Charge transfer with four strictly correlated electrons on 7 sites of a honeycomb lattice

A finite lattice model has four electrons, at most two per site. Along two unit vectors at 60°, the sites are A (2,0), B (3,0), C (0,1), D (1,1), E (1,2), F (2,2), G (0,3):

     A B
  C D
     E F
    G

The Coulomb pair energy 120/r is rounded to w = 120, 69, 60, 45, 40 at squared distances r² = 1, 3, 4, 7, 9. A pair on one site has w = 180. For 0 ≤ x ≤ 1 the mean occupations are ρ = A 0.4, B 1.4 − x, C 1.4 − x, D 0.5, E 0.1 + x, F x, G 0.2. A plan is a mixture of configurations (lists of occupied sites) with these means, and V(x) is the least mean repulsion of any plan.

The pair energies are
    A   B   C   D   E   F   G
A 180 120  69 120  69  60  45
B     180  45  69  60  69  40
C         180 120  69  45  60
D             180 120  69  69
E                 180 120 120
F                     180  69
G                         180

Lower bounds. For a potential u on the sites, let c be the least of repulsion minus summed u over the 161 configurations. Averaging over a plan gives V(x) ≥ c + Σ u_i ρ_i(x), a line of slope u_E + u_F − u_B − u_C. Each u below is optimal at the stated x, and a configuration that attains c is in brackets.
1. At x = 0, u = (113, 125, 149, 137, 53, 14, 0) has c = 528 − 536 = −8 (ABCC) and Σuρ = 502.6 − 207x, so V ≥ 494.6 − 207x.
2. At x = 1, u = (24, 0, 9, 108, 195, 120, 60) has c = 432 − 348 = 84 (ACEF) and Σuρ = 107.7 + 306x, so V ≥ 191.7 + 306x.
3. Lines 1 and 2 cross at x ≈ 0.59, where u = (42, 18, 32, 93, 84, 18, 0) has c = 432 − 176 = 256 (ABCE) and Σuρ = 141.7 + 52x, so V ≥ 397.7 + 52x.
4. Lines 1 and 3 cross at x ≈ 0.37, where u = (38, 65, 74, 89, 80, 14, 0) has c = 432 − 257 = 175 (ABCE) and Σuρ = 262.3 − 45x, so V ≥ 437.3 − 45x.
5. Lines 2 and 3 cross at x ≈ 0.81, where u = (29, 0, 36, 140, 140, 60, 18) has c = 432 − 265 = 167 (ACEF) and Σuρ = 149.6 + 164x, so V ≥ 316.6 + 164x.
6. Lines 1 and 4 cross at x ≈ 0.35, where u = (65, 92, 101, 89, 53, 14, 0) has c = 432 − 311 = 121 (ABCE) and Σuρ = 346 − 126x, so V ≥ 467 − 126x.
7. Lines 3 and 4 cross at x ≈ 0.41, where u = (38, 18, 32, 89, 80, 14, 0) has c = 432 − 168 = 264 (ABCE) and Σuρ = 137.7 + 44x, so V ≥ 401.7 + 44x.
8. Lines 3 and 5 cross at x ≈ 0.72, where u = (71, 47, 23, 122, 122, 47, 0) has c = 432 − 263 = 169 (ABCE) and Σuρ = 199.6 + 99x, so V ≥ 368.6 + 99x.
9. Lines 2 and 5 cross at x ≈ 0.88, where u = (29, 0, 36, 140, 182, 102, 60) has c = 432 − 349 = 83 (ACEF) and Σuρ = 162.2 + 248x, so V ≥ 245.2 + 248x.
10. Lines 1 and 6 cross at x ≈ 0.34, where u = (98, 125, 134, 122, 53, 14, 0) has c = 432 − 410 = 22 (ABCE) and Σuρ = 468.1 − 192x, so V ≥ 490.1 − 192x.
11. Lines 3 and 8 cross at x ≈ 0.62, where u = (80, 56, 32, 131, 122, 56, 0) has c = 432 − 290 = 142 (ABCE) and Σuρ = 232.9 + 90x, so V ≥ 374.9 + 90x.
12. Lines 2 and 9 cross at x ≈ 0.92, where u = (24, 0, 9, 108, 182, 107, 60) has c = 432 − 322 = 110 (ACEF) and Σuρ = 106.4 + 280x, so V ≥ 216.4 + 280x.

Upper bounds. At both ends, and wherever the highest line changes, a plan attains it:
x = 0: 0.3 ABCC + 0.3 BBCD + 0.2 BCDG + 0.1 ABCE + 0.1 BBCC costs 0.3·528 + 0.3·528 + 0.2·403 + 0.1·432 + 0.1·540 = 494.6.
Lines 1 and 10, x = 4.5/15 = 0.3: 0.4 ABCE + 0.3 BCDF + 0.2 BCDG + 0.1 BBCC costs 0.4·432 + 0.3·417 + 0.2·403 + 0.1·540 = 432.5.
Lines 10 and 6, x = 23.1/66 = 0.35: 0.35 ABCE + 0.35 BCDF + 0.15 BCDG + 0.05 ABCG + 0.05 BBCE + 0.05 BCCE costs 0.35·432 + 0.35·417 + 0.15·403 + 0.05·379 + 0.05·459 + 0.05·468 = 422.9.
Lines 6 and 4, x = 29.7/81 = 11/30: 0.4 ABCE + 1/3 BCDF + 1/6 BCDG + 1/30 BBCE + 1/30 BCCE + 1/30 BCFG costs 0.4·432 + (1/3)·417 + (1/6)·403 + (1/30)·459 + (1/30)·468 + (1/30)·328 = 420.8.
Lines 4 and 7, x = 35.6/89 = 0.4: 0.4 ABCE + 0.4 BCDF + 0.1 BCDG + 0.1 BCEG costs 0.4·432 + 0.4·417 + 0.1·403 + 0.1·394 = 419.3.
Lines 7 and 3, x = 4/8 = 0.5: 0.3 ABCE + 0.2 BCDE + 0.2 BCDF + 0.1 ACFG + 0.1 BCEF + 0.1 BDFG costs 0.3·432 + 0.2·483 + 0.2·417 + 0.1·348 + 0.1·408 + 0.1·385 = 423.7.
Lines 3 and 11, x = 22.8/38 = 0.6: 0.2 ABCE + 0.2 ACEF + 0.2 BCDE + 0.2 BDFG + 0.1 BCDF + 0.1 BCEF costs 0.2·432 + 0.2·432 + 0.2·483 + 0.2·385 + 0.1·417 + 0.1·408 = 428.9.
Lines 11 and 8, x = 6.3/9 = 0.7: 0.3 ACEF + 0.2 BCDE + 0.2 BDFG + 0.1 ABCE + 0.1 BCEF + 0.1 BDEF costs 0.3·432 + 0.2·483 + 0.2·385 + 0.1·432 + 0.1·408 + 0.1·507 = 437.9.
Lines 8 and 5, x = 52/65 = 0.8: 0.4 ACEF + 0.2 BDEF + 0.2 BDFG + 0.1 BCDE + 0.1 BCEE costs 0.4·432 + 0.2·507 + 0.2·385 + 0.1·483 + 0.1·483 = 447.8.
Lines 5 and 9, x = 71.4/84 = 0.85: 0.4 ACEF + 0.25 BDEF + 0.15 BCEE + 0.15 BDFG + 0.05 DDFG costs 0.4·432 + 0.25·507 + 0.15·483 + 0.15·385 + 0.05·525 = 456.
Lines 9 and 12, x = 28.8/32 = 0.9: 0.4 ACEF + 0.3 BDEF + 0.1 BCEE + 0.1 BDFG + 0.1 DEFG costs 0.4·432 + 0.3·507 + 0.1·483 + 0.1·385 + 0.1·567 = 468.4.
Lines 12 and 2, x = 24.7/26 = 0.95: 0.35 ACEF + 0.35 BDEF + 0.15 DEFG + 0.05 AEFG + 0.05 BCEE + 0.05 BCEF costs 0.35·432 + 0.35·507 + 0.15·567 + 0.05·483 + 0.05·483 + 0.05·408 = 482.4.
x = 1: 0.4 BDEF + 0.3 ACEF + 0.1 AEFG + 0.1 CEEF + 0.1 DEFG costs 0.4·507 + 0.3·432 + 0.1·483 + 0.1·603 + 0.1·567 = 497.7.
Mixing neighbouring plans attains it in between, so V is exact throughout. Its greatest sag below its end-to-end chord is 76.54, and relative to that the largest gap was 73% with 2 lines, 13% with 3 or 4, 6.4% with 5 to 7, 3.2% with 8, 0.95% with 9 or 10 and 0.94% with 11.

At a kink two potentials are optimal, so their difference stops a combination of counts n from fluctuating:
x | slope | in every optimal plan
0.3 | −207 → −192 | n(ACD) = 2
0.35 | −192 → −126 | n(EFG) = 1
11/30 | −126 → −45 | 2n(E) + n(DFG) = 2
0.4 | −45 → 44 | 47n(B) + 42n(C) = 89
0.5 | 44 → 52 | n(BCG) = 2
0.6 | 52 → 90 | n(CG) = 1
0.7 | 90 → 99 | n(EG) = 1
0.8 | 99 → 164 | 13n(B) + 12n(A) + n(CF) = 14, and also n(AB) = 1
0.85 | 164 → 248 | n(EFG) = 2
0.9 | 248 → 280 | 5n(F) − 5n(A) − 27n(C) − 32n(D) = −27, and also n(CD) = 1
0.95 | 280 → 306 | n(EF) = 2
For any bias b between −45 and 44, V(x) − bx is least at x = 0.4.